13 repelling beads joined by 20 springs

Classical beads a to m move in three dimensions. Each of the springs ab, bc, bf, bi, cd, cg, cj, de, dh, dm, ef, ei, ej, fg, fl, gh, gj, hi, hk, ij has the energy r²/2, and each of the 78 pairs of beads adds 1/r, r being their distance. Springs can cross. Enclose the lowest energy E₀.

Bounds are rounded outwards (lower ones down, upper ones up), the best c down, and energies in other dimensions up. Unless stated otherwise, gaps come from the printed bounds.

For any w > 0, 1/r ≥ m(w) − wr²/2 with m = (3/2)w^(1/3), and equality at w = 1/r³. Giving each pair a weight w leaves Σ m(w) plus a quadratic form in the positions, with the matrix Ω = L − L(w), where L is the springs' graph Laplacian and L(w) that of the weights. So Ω ⪰ 0 proves E₀ ≥ Σ m(w).

Equal weights. The degrees are 1, 4, 4, 4, 4, 4, 4, 4, 4, 4, 1, 1, 1, and det(λ − L) = λ(λ − 3)(λ² − 4λ + 2)(λ³ − 11λ² + 32λ − 18)²(λ³ − 11λ² + 34λ − 26). Its lowest nonzero root, 0.5858, must cover the eigenvalue 13w of L(w), so w = 0.04506 (rounded down) and E₀ ≥ 41.63.

Paths. There are 20, 32, 22, 4 pairs at graph distances D = 1, 2, 3, 4. Try w = c/D³. By Cauchy–Schwarz a pair's r² is at most D times the sum of r² along a shortest path, so it loads each spring there by c/D², shared equally among such paths. The loads, divided by c, are
ab dm fl hk: 1 + 3/4 + 6/9 + 2/16 = 2.5417
bc bi cd de ef fg gh hi: 1 + 4/4 + (7/2)/9 + 1/16 = 2.4514
bf dh: 1 + 4/4 + 3/9 = 2.3333
cg ei: 1 + 2/4 + 2/9 = 1.7222
cj ej gj ij: 1 + 2/4 + 1/9 = 1.6111
Loads up to 1 keep Ω ⪰ 0, so c ≈ 0.3934. The unrounded c gives m ≈ 1.0991, 0.5496, 0.3664, 0.2748 and E₀ ≥ 48.72. Testing Ω directly allows c = 0.4708, for 51.73.

Free weights. E is convex in the Gram matrix of the beads, so its minimum in 12 dimensions is easy to find, and its unrounded distances give the best w, here rounded down.
pairs | D | r | w | m | r in 3D
ab dm fl hk | 1 | 1.426 | 0.344 | 1.0510 | 1.42–1.44
bc bi cd de ef fg gh hi | 1 | 1.469 | 0.315 | 1.0206 | 1.38–1.74
bf dh | 1 | 1.436 | 0.337 | 1.0438 | 1.21–1.44
cg ei | 1 | 1.179 | 0.609 | 1.2714 | 1.05
cj ej gj ij | 1 | 1.139 | 0.675 | 1.3158 | 0.96–1.14
ac ai cm el em gk gl ik | 2 | 2.717 | 0.0498 | 0.5519 | 2.66–3.16
af bl dk hm | 2 | 2.608 | 0.0563 | 0.5749 | 2.39–2.60
bd bh df fh | 2 | 2.580 | 0.0581 | 0.5810 | 2.69–2.81
be bg cf ch dg di eh fi | 2 | 1.831 | 0.162 | 0.8177 | 1.34–2.16
bj dj fj hj | 2 | 1.755 | 0.185 | 0.8547 | 1.41–1.89
ce ci eg gi | 2 | 1.491 | 0.301 | 1.0053 | 1.02–1.91
ad ah bk bm dl fk fm hl | 3 | 3.872 | 0.0172 | 0.3872 | 3.95–4.16
ae ag ck cl ek gm il im | 3 | 3.186 | 0.0309 | 0.4707 | 2.63–3.57
aj jk jl jm | 3 | 3.075 | 0.0343 | 0.4874 | 2.72–3.30
al km | 3 | 3.321 | 0.0273 | 0.4517 | 2.99–3.28
ak am kl lm | 4 | 5.038 | 0.00782 | 0.2977 | 5.13–5.43
Ω has the diagonal 0.327, 1.973, 0.999, 1.973, 0.999, 1.973, 0.999, 1.973, 0.999, 0.423, 0.327, 0.327, 0.327, and exact elimination finds only the positive pivots 0.327, 0.656, 0.469, 1.18, 0.389, 1.11, 0.149, 0.428, 0.01, 0.003, 0.002, 0.001. So E₀ ≥ 56.18. Weights of 14 digits (0.02 s) give 56.22, and with the best of 150 descents in 3D,
56.22 ≤ E₀ ≤ 57.18.

Relative to the upper bound, the gap is 27% with equal weights, 15% with paths, 9.5% with the best c and 1.7% with free weights. The relaxed optimum spans 5 dimensions (numerically), with Σx² = 25.5, 7.24, 7.24, 1.65, 1.53 along its principal axes. The trial has Σx² = 29.7, 7.75, 7.54. Of the gap, from unrounded values, 8.2% is the quadratic form Ω, and the tangents lose 91.8%, led by the rows of ce (26.1%), be (21.5%) and bc (9.7%). The best energies found in 1D (77.90) and in 2D (59.06) obey the same bound.